Two protons and three neutrons in the 0g9/2 shell with pairing and a quadrupole force: bounds on the lowest I = 19/2, T = 1/2 level

Two protons and three neutrons occupy one j = 9/2 orbit, a finite basis of 20 states, as in the simplest model of ⁸⁵Mo on a ⁸⁰Zr core. In MeV,
H = −5 n₀ − 0.88 n₁ − 0.65 n₂ − 0.35 n₃ − 0.02 n₄ + 0.29 n₅ + 0.48 n₆ + 0.48 n₇ + 0.18 n₈ − 0.55 n₉,
where n_J counts the pairs of angular momentum J = 0, …, 9 (isospin 1 for even J, 0 for odd). The pair energies are those of a quadrupole–quadrupole attraction, rounded, with a further 4 MeV of attraction for J = 0. Bound E, the lowest of the 16 levels with total spin I = 19/2 and isospin T = 1/2.

Bounds are rounded outwards (lower ones down, upper ones up), and the certificate's collected terms down. Gaps and percentages come from the printed numbers.

⟨H⟩ depends only on the mean n_J ≥ 0, so minimizing it under any conditions that every state obeys bounds E from below. There are 5·4/2 = 10 pairs, so E ≥ 10·(−5) = −50. Written as a sum over pairs, T² fixes Y = n₀ + n₂ + n₄ + n₆ + n₈ at T(T + 1)/2 + 3·5·3/8 = 6. Likewise I² fixes X = 2 n₁ + 6 n₂ + 12 n₃ + 20 n₄ + 30 n₅ + 42 n₆ + 56 n₇ + 72 n₈ + 90 n₉ at I(I + 1) + 5·3·j(j + 1) = 399/4 + 1485/4 = 471. These sum rules give −24.22, at n₀ = 107/24, n₈ = 37/24 and n₉ = 4.

The square of the rank-k multipole operator (k = 2, …, 9) can't be negative. Recoupled into pairs, it is G_k = 5 + 2 Σ R_k(J) n_J ≥ 0, with R_k(J) = −10(−1)^J{9/2 9/2 J; 9/2 9/2 k} (a 6j symbol). The isovector one (k ≥ 1) is G′_k = 15 + 2 (Σ_(J even) − 3 Σ_(J odd)) R_k(J) n_J ≥ 0. The SO(5) quasi-spin Casimir gives n₀ = [(5 − v)(21 − v)/4 + t(t + 1) − 3/4]/10 at seniority v and reduced isospin t. State counting allows (v, t) = (3, 1/2) and (5, 1/2), with n₀ = 9/10 and 0, so n₀ ≤ 9/10.

Of these 18 inequalities the minimum violates seven. Each step imposes the violated one that raises the bound most. Only the closest runners-up are named, and bounds come from the unrounded minima.
1. Imposing n₀ ≤ 9/10 gives E ≥ −9.01, at n₀ = 9/10, n₂ ≈ 3.88, n₈ = 67/55 and n₉ = 4. In its place, G₅ (which was −4.3) would give −17.32, G₉ (which was −3.9) would give −18.46 and G₇ (which was −4.0) would give −18.68.
2. G′₁ = 15 − (198 n₀ − 570 n₁ + 174 n₂ − 450 n₃ + 118 n₄ − 234 n₅ + 30 n₆ + 78 n₇ − 90 n₈ + 486 n₉)/99 is −12 there. Imposing G′₁ ≥ 0 gives E ≥ −8.35, at n₀ = 9/10, n₁ ≈ 0.8544, n₂ ≈ 2.743, n₈ ≈ 2.357 and n₉ ≈ 3.146. In its place, G₉ (which was −1.0) would give −8.75.
3. G₃ = 5 − (6006 n₀ + 4550 n₁ + 2093 n₂ − 555 n₃ − 2429 n₄ − 2709 n₅ − 1120 n₆ + 1568 n₇ + 2940 n₈ − 1764 n₉)/3003 is −0.466 there. Imposing G₃ ≥ 0 gives E ≥ −8.21, at n₀ = 9/10, n₁ ≈ 0.8544, n₂ ≈ 2.508, n₄ ≈ 0.2978, n₈ ≈ 2.294 and n₉ ≈ 3.146.
Now all 18 hold. For a certificate, subtract the conditions with rounded multipliers, collect terms, and give all 10 pairs the lowest coefficient:
H ≥ H − 3.89 (9/10 − n₀) − 0.105 G′₁ − 0.29 G₃ − 0.745 (Y − 6) − 0.00957 (X − 471)
≥ 2.4514 − 1.0650 n₀ − 1.0643 n₁ − 1.0658 n₂ − 0.9958 n₃ − 1.0659 n₄ − 0.5069 n₅ − 0.7433 n₆ + 0.1782 n₇ − 1.0656 n₈ − 1.0662 n₉
≥ 2.4514 − 10·1.0662 ≥ −8.22. The unrounded certificate, which isn't printed, proves the stronger −8.21.
Leaving out one group at a time, the linear program falls to −14.00 without seniority, to −8.75 without the G′_k and to −8.35 without the odd-rank G_k, and can spare the even-rank G_k.

Trial states in this sector bound E from above. One of greatest G₂, with n_J ≈ 0.16, 0.21, 1.18, 0.53, 1.73, 0.62, 1.23, 0.24, 1.71, 2.40, gives E ≤ −2.11. The best I = 19/2, T = 1/2 vector in 105 determinants (50 ms), with n_J ≈ 0.85, 0.25, 0.56, 0.30, 0.87, 1.14, 1.51, 0.54, 2.22, 1.76, gives E ≤ −4.19. The best vector's excess of 4.03 MeV over −8.22 comes from the certificate's terms (multiplier times value in the unrounded state), led by 0.29·3.47 for G₃ (25%), 0.105·9.29 for G′₁ (24%), 1.2444·0.541 for n₇ (17%), 0.5593·1.14 for n₅ (16%) and 0.3229·1.51 for n₆ (12%).

For O of the form a†a†a† (T1) or a†a†a (T2), the three-body terms of O†O + OO† ≥ 0 cancel, which leaves 49 matrix conditions on the n_J, of size ≤ 10. Step 3 violates nine, above all T2 at rank 3/2 and isospin 1/2. That one implies −74 n₀ − 63 n₁ − 15 n₂ + 55 n₃ + 82 n₄ + 73 n₅ + 53 n₆ − 8 n₇ − 37 n₈ + 54 n₉ ≥ 0, where step 3 has −49, and this cut alone gives −7.99. With all 49, a minimum (uncertified) has n_J ≈ 0.90, 0.54, 1.95, 0.59, 0.64, 0.00, 0.00, 0.01, 2.51, 2.86.
conditions | E ≥ | gap | time
sum rules | −24.22 | 510% | <1 ms
linear program | −8.21 | 102% | 2 ms
+ T1 | −8.21 | 102% | 40 ms
+ T2 | −7.59 | 87% | 80 ms
Gaps to the upper bound are shares of the 3.93 MeV of binding below −0.26, the mean energy of all T = 1/2 states. So −7.59 ≤ E ≤ −4.19 MeV, with the lower bound from the T2 row, whose own certificate isn't printed.

Adding ⟨H⟩ ≤ −4.19 and extremizing each n_J encloses its mean in the true lowest state.
J | linear program | + T1, T2
0 | 0.00 to 0.90 | 0.06 to 0.90
1 | 0.00 to 1.96 | 0.00 to 1.40
2 | 0.00 to 3.73 | 0.00 to 3.26
3 | 0.00 to 3.26 | 0.00 to 2.40
4 | 0.00 to 4.21 | 0.00 to 3.71
5 | 0.00 to 2.79 | 0.00 to 1.89
6 | 0.00 to 5.01 | 0.00 to 4.24
7 | 0.00 to 2.91 | 0.00 to 2.42
8 | 0.00 to 5.13 | 0.29 to 4.01
9 | 0.38 to 3.15 | 0.86 to 2.87